Exact dimer ground states of a spin-½ chain with one dimer and a lone spin per cell

Each cell n ∈ ℤ has spins aₙ, bₙ and cₙ of length ½ (ħ = 1), in that order. With Tₙ = aₙ + bₙ,

H = D + λV, D = Σₙ 0.5 Tₙ², V = Σₙ [cₙ·Tₙ₊₁ + cₙ·Tₙ + 2 bₙ₊₁·Tₙ − cₙ₊₁·Tₙ].

Singlets on these dimers have energy 0. Bracket the range −λ₋ ≤ λ ≤ λ₊ in which no state is lower.

Bounds are rounded outwards (lower ones down, upper ones up), but values after ≈ are rounded to the nearest. Percentages come from the printed bounds.

If C is a spin, or a sum of spins, outside a dimer of total spin T, and has length at most ℓ, then −r T²/2 ≤ C·T ≤ ℓ T²/2, with r = 1 for ℓ = ½ and ℓ + 1 otherwise, the triplet being the worst case. H ≥ 0 as long as each dimer's term in D pays for its terms in λV.

For λ > 0, the terms of V, grouped by dimer, obey (cₙ₋₁ + cₙ + bₙ₊₁)·Tₙ + bₙ₊₁·Tₙ − cₙ₊₁·Tₙ ≥ −(5/2 + 1 + 1/2) Tₙ²/2, so λ₊ ≥ 1/4. H is also the sum of the translates of

0.39 T₂² + 0.11 T₃² + λ[0.76 c₁·T₂ + 0.24 c₂·T₃ + 0.46 c₂·T₂ + 0.54 c₃·T₃ + 2 b₃·T₂ − c₃·T₂],

which on c₁…c₃ first turns negative at |λ| = 0.2727 for total spin ½, 0.3114 for 3/2 and 0.4768 for 5/2 (and no sooner for any other), so λ₊ ≥ 0.272.

Any state with ⟨λV⟩ < 0 wins once |λ| > ⟨D⟩/|⟨V⟩|. Trial states that gained little or nothing are left out. As a product state that repeats every two cells, couple a₁ + c₂ (spin 1) with b₂ to total spin ½, pointing up, so that, for example, ⟨a₁·b₂⟩ = −1/2, ⟨aᶻ₁⟩ = 1/3 and ⟨bᶻ₂⟩ = −1/6; likewise a₂ + c₃ with b₃, pointing down. Per cell this has ⟨D⟩ = 29/36 and ⟨V⟩ = −65/36, so λ₊ ≤ 29/65 ≈ 0.4462. The best state of a finite run, with singlets and unpolarized lone spins elsewhere, gives λ₊ ≤ 0.3681 on c₁…b₃ (total spin 0), 0.3391 on c₁…c₃ (½), 0.3313 on c₁…b₄ (½), 0.3240 on c₁…c₄ (0) and 0.3227 on c₁…b₅ (0). The shares printed above for c₁…c₃ are rounded, so its optimized bound below is higher. Sharing each term among its copies in a cluster, equally or optimally, gives these lower bounds on λ₊:

best cluster tried of each length | equal shares | optimized | short of 0.3227 by | time
a₁…c₂ | 0.248 | 0.267 | 17% | 0.02 s
c₁…c₃ | 0.226 | 0.273 | 15% | 0.02 s
a₁…b₃ | 0.242 | 0.292 | 9.5% | 0.03 s
a₁…c₃ | 0.244 | 0.296 | 8.3% | 0.07 s
c₁…c₄ | 0.254 | 0.297 | 8.0% | 0.2 s
a₁…b₄ | 0.235 | 0.303 | 6.1% | 1 s
a₁…c₄ | 0.254 | 0.305 | 5.5% | 4 s

So 0.305 ≤ λ₊ ≤ 0.3227. The lower bound comes from the row a₁…c₄, and the upper from the finite run c₁…b₅, by separate certificates that are not printed.

For λ < 0, the terms of −V, grouped by dimer, obey cₙ₊₁·Tₙ − (cₙ₋₁ + cₙ + bₙ₊₁)·Tₙ − bₙ₊₁·Tₙ ≥ −(1 + 3/2 + 1/2) Tₙ²/2, so λ₋ ≥ 1/3. H is also the sum of the translates of

0.38 T₂² + 0.12 T₃² + λ[0.46 c₁·T₂ + 0.54 c₂·T₃ + 0.3 c₂·T₂ + 0.7 c₃·T₃ + 2 b₃·T₂ − c₃·T₂],

which on c₁…c₃ first turns negative at |λ| = 0.4354 for total spin ½, 0.3782 for 3/2, 0.3871 for 5/2 and 0.6667 for 7/2, so λ₋ ≥ 0.378.

As a product state that repeats every cell, couple b₁ + c₂ (spin 1) with a₁ to total spin ½, pointing up, so that, for example, ⟨a₁·b₁⟩ = −1/2, ⟨bᶻ₁⟩ = 1/3 and ⟨aᶻ₁⟩ = −1/6. Per cell this has ⟨D⟩ = 1/4 and ⟨V⟩ = 17/36, so λ₋ ≤ 9/17 ≈ 0.5294. Finite runs give λ₋ ≤ 0.5229 on a₁…c₂ (total spin 1), 0.4345 on c₁…c₃ (3/2), 0.4285 on c₁…b₄ (3/2), 0.4168 on c₁…c₄ (1) and 0.4162 on c₁…b₅ (1). The shares printed above for c₁…c₃ are rounded, so its optimized bound below is higher. Clusters give these lower bounds on λ₋:

best cluster tried of each length | equal shares | optimized | short of 0.4162 by | time
a₁…c₂ | 0.287 | 0.376 | 9.7% | 0.02 s
c₁…c₃ | 0.263 | 0.379 | 8.9% | 0.02 s
b₁…c₃ | 0.263 | 0.379 | 8.9% | 0.04 s
a₁…c₃ | 0.306 | 0.397 | 4.6% | 0.1 s
c₁…c₄ | 0.311 | 0.398 | 4.4% | 0.2 s
b₁…c₄ | 0.311 | 0.398 | 4.4% | 0.6 s
a₁…c₄ | 0.324 | 0.405 | 2.7% | 4 s

So 0.405 ≤ λ₋ ≤ 0.4162. The lower bound comes from the row a₁…c₄, and the upper from the finite run c₁…b₅, by separate certificates that are not printed.